Consistent marginals for the spin-3/2 XY J₁–J₂ chain with a field along x

Each site n ∈ ℤ has a spin Sₙ of length 3/2 (ħ = 1), and

H = Σₙ [SˣₙSˣₙ₊₁ + 0.75 SʸₙSʸₙ₊₁ + 1.5 SˣₙSˣₙ₊₂ + 1.125 SʸₙSʸₙ₊₂ − 2.25 Sˣₙ].

Bound the ground-state energy per site, e, by requiring a cluster's density matrix to look translation invariant.

Gaps and percentages come from the printed, rounded numbers, unless stated otherwise.

On S₁S₂S₃, sharing each term equally among its copies gives

K = (1/2) (Sˣ₁Sˣ₂ + Sˣ₂Sˣ₃) + (3/8) (Sʸ₁Sʸ₂ + Sʸ₂Sʸ₃) + (3/2) Sˣ₁Sˣ₃ + (9/8) Sʸ₁Sʸ₃ − (3/4) (Sˣ₁ + Sˣ₂ + Sˣ₃),

whose translates add up to H. The lowest of the 64 levels of K is −4.9095. So e ≥ −4.910 (bounds are verified and rounded outwards). Averaged over translations, the true state has the same reduced density matrix (marginal) on S₁S₂ and S₂S₃, and minimizing ⟨K⟩ under that condition raises the bound to −3.884. To see what matters, each row below requires one more operator to have the same mean on all its copies in the cluster. Each was picked for its gain and simplicity, from up to 13 tried at that step. Any last rows that gained almost nothing are left out.

operator | copies' means in the previous optimal density matrix | e ≥ | part of the full gain so far | lost if only this row is dropped (from unrounded values)
Sˣₙ | 0.001, 1.50, 0.001 | −3.983 | 90% | 2%
(Sˣₙ)² | 1.59, 2.02, 1.59 | −3.972 | 91% | 0.2%
Sˣₙ(Sˣₙ₊₁)² | 0.35, 0.71 | −3.967 | 92% | 4%
(Sˣₙ)²Sˣₙ₊₁ | 0.69, 0.01 | −3.929 | 96% | 4%

The multipliers of these conditions add terms that cancel between translates. Rounded, they give the certificate

K′ = 0.5 Sˣ₁Sˣ₂ + 0.5 Sˣ₂Sˣ₃ + 0.375 Sʸ₁Sʸ₂ + 0.375 Sʸ₂Sʸ₃ + 1.5 Sˣ₁Sˣ₃ + 1.125 Sʸ₁Sʸ₃ − 0.9 Sˣ₁ − 0.45 Sˣ₂ − 0.9 Sˣ₃ − 0.1 Sˣ₁(Sˣ₂)² + 0.1 Sˣ₂(Sˣ₃)² + 0.1 (Sˣ₁)²Sˣ₂ − 0.1 (Sˣ₂)²Sˣ₃.

The multiplier of (Sˣₙ)² rounds to zero. The lowest of the 64 levels of K′ is −3.9334. So e ≥ −3.934. The last row's −3.929 uses the multipliers before rounding, and the full −3.884 uses all the conditions, in separate certificates.

Matrix-product states of bond dimension χ give e ≤ −3.457 (χ = 2), −3.517 (χ = 4), −3.523 (χ = 8) and −3.524 (χ = 16 to 32). The best product state found has −3.396, so the correlation energy is about 0.128. The table's three lower bounds impose no condition, equal means for the terms of H, and equal marginals. The gap from the third to −3.524 is given relative to the correlation energy.

cluster | states | no condition | terms of H | marginals | gap | time
S₁S₂S₃ | 64 | −4.910 | −3.983 | −3.884 | 281% | 0.3 s
S₁…S₄ | 256 | −4.387 | −3.920 | −3.818 | 230% | 5 s

Hence −3.818 ≤ e ≤ −3.524. The lower bound comes from the marginals on S₁…S₄, by a separate certificate that is not printed. On S₁…S₄, operators outside H close 26% of the gap left at −3.920.

uncertified mean | optimum on 3 spins | on 4 | trial state
SˣₙSˣₙ₊₁ | −0.158 | −0.065 | −0.001
SʸₙSʸₙ₊₁ | −0.135 | −0.065 | −0.088
SˣₙSˣₙ₊₂ | −1.407 | −1.561 | −2.059
SʸₙSʸₙ₊₂ | −1.090 | −1.046 | −0.290
Sˣₙ | 0.128 | 0.082 | 0.019
(Sˣₙ)² | 1.661 | 1.743 | 2.120
Sˣₙ(Sˣₙ₊₁)² | 0.267 | 0.160 | 0.038
(Sˣₙ)²Sˣₙ₊₁ | 0.267 | 0.160 | 0.038

The optimum has entropy 2.04 bits on S₁S₂S₃ but 3.31 on S₁S₂, a drop that no translation-invariant state can have. On S₁…S₄ the drop is 1.5 bits.

With coefficient g on O = Sˣₙ, equal marginals within S₁S₂S₃ and freshly optimized trial states with χ ≤ 16 give:

g | e ≥ | e ≤ | product state | gap | ⟨O⟩ at the optimum | in the trial state
−0.5625 | −3.795 | −3.511 | −3.375 | 209% | 0.007 | 0.002
−1.125 | −3.803 | −3.513 | −3.375 | 210% | 0.026 | 0.004
−2.25 | −3.884 | −3.524 | −3.396 | 281% | 0.128 | 0.019
−3.375 | −4.105 | −3.733 | −3.671 | 600% | 0.265 | 0.481
−4.5 | −4.524 | −4.285 | −4.125 | 149% | 0.470 | 0.498